Two electrons in an elliptic quantum dot in a magnetic field

Two electrons in a trap with frequencies 1 and 3, and a magnetic field of cyclotron frequency 1, have the relative Hamiltonian H = p² + ¼[1.25x² + 9.25y²] − 0.5L + λ/r on ℝ², in oscillator units, with λ = 9 and L the angular momentum. E₁ ≤ E₂ ≤ … are its singlet levels that are even under inversion.

Bounds, including ρ, are rounded outwards (lower ones down, upper ones up), and the starting bound on E₁₁ is lowered by a further 0.001. Gaps come from the printed numbers.

At λ = 0 the modes have frequencies ½[√(4² + 1²) ∓ √(2² + 1²)], so the levels 0.943519(i + ½) + 3.179587(j + ½), with i + j even, begin with 2.0616 at (0, 0), 3.9486 at (2, 0), 5.8356 at (4, 0), 6.1847 at (1, 1), 7.7227 at (6, 0), 8.0717 at (3, 1), 8.4207 at (0, 2), 9.6097 at (8, 0), 9.9587 at (5, 1), 10.3078 at (2, 2) and 11.4967 at (10, 0). The tangent 9/r ≥ 13.5/2.64 − 4.5r²/2.64³ takes 0.97827 off each squared trap frequency, leaving modes 0.1390 and 3.0040. So E₁ ≥ 6.685 from 5.1136 + 0.5 × 0.1390 + 0.5 × 3.0040 and E₂ ≥ 6.963 from 5.1136 + 2.5 × 0.1390 + 0.5 × 3.0040.

Trial functions are rᵏ exp(ilθ) exp(−0.45r²), with θ the angle from the x axis and |l| ≤ k ≤ D, where the two lowest powers of l = 0 enter only as 1 + λr to keep ⟨H²⟩ finite. H sends rᵏ to (l² − k²)rᵏ⁻² + λrᵏ⁻¹ + (1.8k + 1.8 − 0.5l)rᵏ + (1.5025 − 2 cos²θ)rᵏ⁺², and between l = −2, 0 and 2, cos²θ has diagonal 1/2, 1/2, 1/2 and couplings 1/4 and 1/4.

Levels rise with λ, and if Eₙ₊₁ ≥ ρ, a state with mean η < ρ and variance σ² proves Eₙ ≥ η − σ²/(ρ − η). So start from E₁₁ ≥ 11.495, and raise λ while the Ritz value of E₁₀ (D = 28) stays under that.
λ | Ritz values just below η | η − σ²/(ρ − η) | from here on
2 | 9.13, 10.06, 10.46, 10.99 | 11.4288 − 0.0012/(11.495 − 11.4288) | E₁₀ ≥ 11.41
2.75 | 9.03, 9.51, 10.51, 10.78 | 11.3566 − 0.0013/(11.41 − 11.3566) | E₉ ≥ 11.332
3.75 | 8.44, 9.50, 10.00, 11.01 | 11.2122 − 0.0011/(11.332 − 11.2122) | E₈ ≥ 11.203
4 | 8.15, 8.57, 9.61, 10.13 | 11.1254 − 0.0030/(11.203 − 11.1254) | E₇ ≥ 11.086
5.75 | 7.73, 9.03, 9.42, 10.43 | 10.9659 − 0.00075/(11.086 − 10.9659) | E₆ ≥ 10.959
6.75 | 6.60, 8.17, 9.49, 9.86 | 10.8843 − 0.00054/(10.959 − 10.8843) | E₅ ≥ 10.877
9 | 7.50, 9.08, 10.43 | 10.7692 − 0.00038/(10.877 − 10.7692) | E₄ ≥ 10.765

At λ = 9, take ρ = 10.765. On the lowest three Ritz vectors, each negative eigenvalue μ of H − ρ against (H − ρ)² gives one of Lehmann's lower bounds ρ + 1/μ, from E₃ down. E₁'s gap is relative to its Coulomb shift 5.43.
D | functions | E₃ | E₂ | E₁ | σ² for E₁ | gap | time
4 | 12 | [7.83, 11.59] | ≤ 11.002 | ≤ 8.051 | 2.0 | – | 10 ms
6 | 24 | [7.99, 10.82] | [5.63, 10.03] | ≤ 7.683 | 0.93 | – | 20 ms
8 | 40 | [8.37, 10.59] | [7.28, 9.51] | [5.36, 7.56] | 0.40 | 41% | 20 ms
12 | 84 | [9.81, 10.47] | [8.71, 9.15] | [7.478, 7.500] | 0.048 | 0.41% | 40 ms
16 | 144 | [10.15, 10.44] | [9.031, 9.086] | [7.4943, 7.4955] | 0.0032 | 0.022% | 70 ms
24 | 312 | [10.4217, 10.4258] | [9.07996, 9.08017] | [7.4952745, 7.4952763] | 5.5×10⁻⁶ | 3.3×10⁻⁵% | 0.22 s
32 | 544 | [10.425690, 10.425702] | [9.08014970, 9.08015001] | [7.495276016, 7.495276019] | 4.8×10⁻⁹ | 5.5×10⁻⁸% | 0.48 s
Neither 3.9486 nor 6.963 could have served as Temple's ρ for E₁. E₁'s trial state has weights 0.0001, 0.0013, 0.0120, 0.0776, 0.2720, 0.3415, 0.1952, 0.0727, 0.0210, 0.0051, 0.0011, 0.0002 in l = −8, −6, −4, −2, 0, 2, 4, 6, 8, 10, 12, 14, and under 0.0001 in each other l.